Can H₈⁷⁺ as a square antiprism hold together at any size?

Nuclei 1–4 (charge 1) are at height z = 0.4a, 0.7a from the z axis, at azimuths 0°, 90°, 180° and 270°; nuclei 5–8 (charge 1) are at height z = −0.4a, 0.7a from the z axis, at azimuths 45°, 135°, 225° and 315°. They are held fixed. An electron in ℝ³, at distances r₁, …, r₈ from them, has H = −½Δ − 1/r₁ − … − 1/r₈ in atomic units. Does its ground energy E(a), plus the nuclear repulsion, ever fall below hydrogen's −0.5? If the charges are multiplied by t, below which t* does some size fall under the scaled atom's −0.5t²?

Bounds are rounded outwards (lower ones down, upper ones up), with coefficients of −1/a² rounded up and sizes after "up to" rounded down. The gap comes from the printed bounds.

The point group D₄d makes all 8 sites equivalent. The repulsion is u/a with u = 8/0.963 + 8/0.990 + 4/1.4 + 8/1.52, which with exact distances is between 24.5 and 24.6. So H₈⁷⁺ can be bound only where B = a(−0.5 − E) exceeds u.

Large a. For any vector field F, ‖∇ψ + Fψ‖² ≥ 0 shows that E is above the least value of W = potential + ½div F − ½F². Take F radial, of size Z(1 − r²/(0.48a)²), within 0.48a of each nucleus Z, and zero elsewhere. There the other charges Z′, at distances xa, attract by at most Φ/a + Gr/a², with Φ = Σ Z′/x and G = Σ Z′/(x(x − 0.48)). So W ≥ −Z²/2 − Φ/a − Gr/a² + (Z²r²/2 − 2Zr)/(0.48a)². Minimizing over r leaves −Z²/2 − Φ/a − (2 + 0.2304G/Z)²/(0.4608a²). Outside, W is harmonic, and it jumps up on leaving a sphere, so it is no lower. With exact distances and Φ and G rounded up, E is above this:
site 1: Φ = 2/0.963 + 2/0.990 + 1/1.4 + 2/1.52 ≈ 6.13 and G = 2/(0.963×0.483) + 2/(0.990×0.510) + 1/(1.4×0.92) + 2/(1.52×1.04) ≈ 10.31, giving −0.5 − 6.13/a − 41.6/a².

Small a. E rises with a (Lieb–Simon) from the united atom's −32, so B ≤ u up to a = 24.5/31.5 ≥ 0.77. Birman–Schwinger floors carry that on. They keep one shell of Sturmians a site, and overstate the attraction by giving all later shells the next one's strength, 1/2:
E(0.77) ≥ −11.5 covers a ≤ 24.5/11, so up to 2.2.
E(2.2) ≥ −10.2 covers a ≤ 24.5/9.7, so up to 2.5.
From 2.5 on, the large-a formula gives B ≤ 22.8 ≤ 24.5. So no size of this H₈⁷⁺ is bound. It takes 2 steps with one shell (10 ms) and one step with 2 shells (9 ms).

Charges times t, at size a/t, have t² times the energy and t³ times the repulsion, so t* = sup B/u. (Below it the cluster beats one atom and bare nuclei, though it may still break up in other ways.) The floors below use 17 shells, or where starred Neumann bracketing with a sphere around each nucleus. Between rows E rises, and a²E lies above its chord, being a minimum of functions linear in a. That gives a ceiling on B throughout the stretch from the row before. The last column, from Gaussians, is uncertified.
a | E ≥ | B ≤ | B ≤, throughout | B ≈
0.5 | −12.24 | 5.87 | 6.12 | 5.87
1 | −7.439 | 6.94 | 6.94 | 6.94
1.5 | −5.377 | 7.32 | 7.32 | 7.31
2 | −4.223 | 7.45 | 7.45 | 7.44
2.5 | −3.485 | 7.47 | 7.47 | 7.46
3 | −2.971 | 7.42 | 7.47 | 7.41
4 | −2.305 | 7.22 | 7.42 | 7.21
5 | −1.894 | 6.97 | 7.22 | 6.95
6 | −1.622 | 6.74 | 6.97 | 6.70
8 | −1.310 | 6.48 | 6.74 | 6.33
10 | −1.158 | 6.58 | 6.60 | 6.19
12 | −1.075 | 6.90 | 6.90 | 6.15
15 | −1.011 | 7.67 | 7.67 | 6.14
20 | −0.9046* | 8.10 | 8.14 | 6.13
25 | −0.8071* | 7.68 | 8.10 | 6.13
Beyond 25, the large-a formula gives B ≤ 7.8. At a = 2.5 a Sturmian trial function has E ≤ −3.482, so B reaches 7.45. The ceiling 8.14 comes from 15 ≤ a ≤ 20, where B is really about 6.13, so most of the slack there is in the floors. So 7.45/24.6 ≤ t* ≤ 8.14/24.5, or t* is in [0.302, 0.333], a gap of 10% of the lower end.